Two-orbital bosons with pair exchange on the two-leg ladder at filling 2

Each site of the infinite two-leg ladder holds any number of bosons a and b, with n = n_a + n_b. A site has 2 leg bonds and 1 rung bond.
H = −Σ_leg K_ij − 3 Σ_rung K_ij + Σ u_i, with K_ij = a_i†a_j + b_i†b_j + h.c. and u = 25n(n − 1) − 5(a†² + b†²)(a² + b²).
Bound e, the lowest energy per site at mean density ⟨n⟩ = 2.

Bounds and percentage ranges are rounded outwards (lower ends down, upper ends up). Gaps and other percentages come from the printed numbers.

Anderson's bound writes H as a sum of overlapping cluster Hamiltonians h, each at least its lowest level. A chemical potential handles the density: replacing u by v = u − 34n shifts e by −68. Each h conserves N = Σ n, so small N can be diagonalized (levels at or near the minimum are rounded down, to certified floors). For the tail of large N, h is bounded by a sum of one-site floors, since ±K_ij ≤ n_i + n_j, and (a†² + b†²)(a² + b²) ≤ n² gives u ≥ −25n + 20n².
A leg bond has h = −K₁₂ + 0.2(v₁ + v₂). For N = 0…4 the lowest levels are 0, −7.8, −14.206, −15.923, −15.9839. For whole n the floor is 4n² − 12.8n ≥ 8n − 26.4 on each end, so h ≥ 8N − 52.8, which is at least −12.8 from N = 5 on.
A rung bond has 3 times the h of a leg bond.
So e ≥ 68 − 15.9839 + 1/2 × (−47.9517) ≥ 28.040.

For the star of bonds around a site, let h be 0.83u − 45.1n at the centre, plus the mean of 0.03u − 1.4n − K over its 2 leg neighbours, plus 0.14u − 7.2n − 1.5K for its rung neighbour. For N = 0…11 the lowest levels are 0, −45.17, −65.689, −73.061, −76.303, −77.085, −77.798, −78.13, −78.3826, −78.012, −77.523, −76.685, and none is below −75.712 from there to N = 17. For whole n the floor is 16.6n² − 68.35n ≥ 2n − 74.3 on the centre, 0.3n² − 1.575n ≥ 2n − 10.65 on each of 2 tips and 2.8n² − 12.2n ≥ 2n − 17.4 on one tip, so h ≥ 2N − 113, which is at least −77 from N = 18 on. The stars add up to H with u replaced by u − 53.7n, so e ≥ 107.4 − 78.3826 ≥ 29.017.

Trial states bound e from above. The best Gutzwiller product of one-site states that was found has n = 2. On-site energy 30 and hopping 0 give, allowing 0.001 for rounding errors, e ≤ 30.001. Products of clusters of 2 sites, holding all the rung bonds, give 29.285. A pair gas starts from n = 2 everywhere, each site in its lowest state, with energy 30. Exciting a bond to the normalized first-order correction to its two sites costs Δ = 50, with matrix element τ = 2√2 and 6√2 on leg and rung bonds. Let ψ be the square root of a distribution that excites disjoint bonds with weight y² each, y = 0.053 and 0.16. As ψ ≥ 0 and no off-diagonal element of H is positive, other hops can be dropped, and a bond that is excited with probability w adds at most w(Δ − 2τ/y). The monomer–dimer recursion gives w ≥ 0.002650 and 0.02469. With 1 and 1/2 bonds per site that adds at most −0.842, so e ≤ 29.158. Matrix-product states of bond dimension 2, 4 and 8 give 29.780, 29.370 and 29.131.

In the table, a cluster's bonds first have equal weights within a class, each with its share of its ends. Then each u, n and bond gets its own weight. The chemical potential is optimized for every entry. Sectors up to the listed N (lower for a row's smaller clusters) are certified one by one, on symmetric states, which hold the lowest level by Perron–Frobenius. Gaps from the reweighted bounds to 29.131 are relative to T = 1.75, the size of the hopping energy in the matrix-product state.
clusters | sites | N ≤ | states in the largest sector | e ≥ (equal) | e ≥ (reweighted) | gap | seconds
bonds | 2, 2 | 18 | 670 | 28.040 | 28.040 | 62% | 1
pairs of adjacent bonds of one class + rung bonds | 3, 2 | 9 | 1036 | 28.285 | 28.375 | 43% | 0.5
stars | 4 | 18 | 245608 | 28.821 | 29.018 | 6.5% | 670
4-rings | 4 | 12 | 12660 | 28.932 | 28.932 | 11% | 3

Once averaged over the lattice's symmetries, a state has the same ⟨n⟩, ⟨u⟩ and ⟨K⟩ throughout each class, and reweighting exploits that. The optimum of the equally weighted stars has these uncertified averages:
part | averages | its best share of the class's u or K
α: 1 site of degree 3 | ⟨n⟩ = 2.00, ⟨u⟩ = 31.56 | 0.83
β: 2 sites of degree 1 | ⟨n⟩ = 2.00, ⟨u⟩ = 30.29 | 0.03
γ: 1 site of degree 1 | ⟨n⟩ = 2.00, ⟨u⟩ = 31.21 | 0.14
2 leg bonds α–β | ⟨K⟩ = 0.58 | 1.00
1 rung bond α–γ | ⟨K⟩ = 1.20 | 1.00
After reweighting, ⟨u⟩ = 31.10 on sites, ⟨K⟩ = 0.54 on leg bonds and ⟨K⟩ = 1.03 on rung bonds. Leaving the weights of n or of u unoptimized gives 28.872 or 28.821. With all weights free, also making equivalent sites agree on every P(n) up to n = 5 adds nothing visible. At the reweighted optimum (29.018) the 4-site cluster has N = 8, and P(n) ≈ <0.001, 0.021, 0.958, 0.021, <0.001, … on a site of degree 3, against <0.001, 0.018, 0.965, 0.017, <0.001, … in the matrix-product state. Thus 29.018 ≤ e ≤ 29.131, and the Gutzwiller bound is too high by 49% to 57% of T.

With the hopping scaled by s, using reweighted pairs of adjacent bonds of one class + rung bonds:
s | e ≥ | Gutzwiller e ≤
1/4 | 29.901 | 30.001
1/2 | 29.600 | 30.001
3/4 | 29.091 | 30.001
5/4 | 27.455 | 30.001
3/2 | 26.342 | 30.001
2 | 23.607 | 29.439
As e is concave in s, the true hopping energy at s = 1 is at least (23.607 − 29.131)/1 = −5.524 and at most (29.131 − 29.901)/0.75 < −1.026.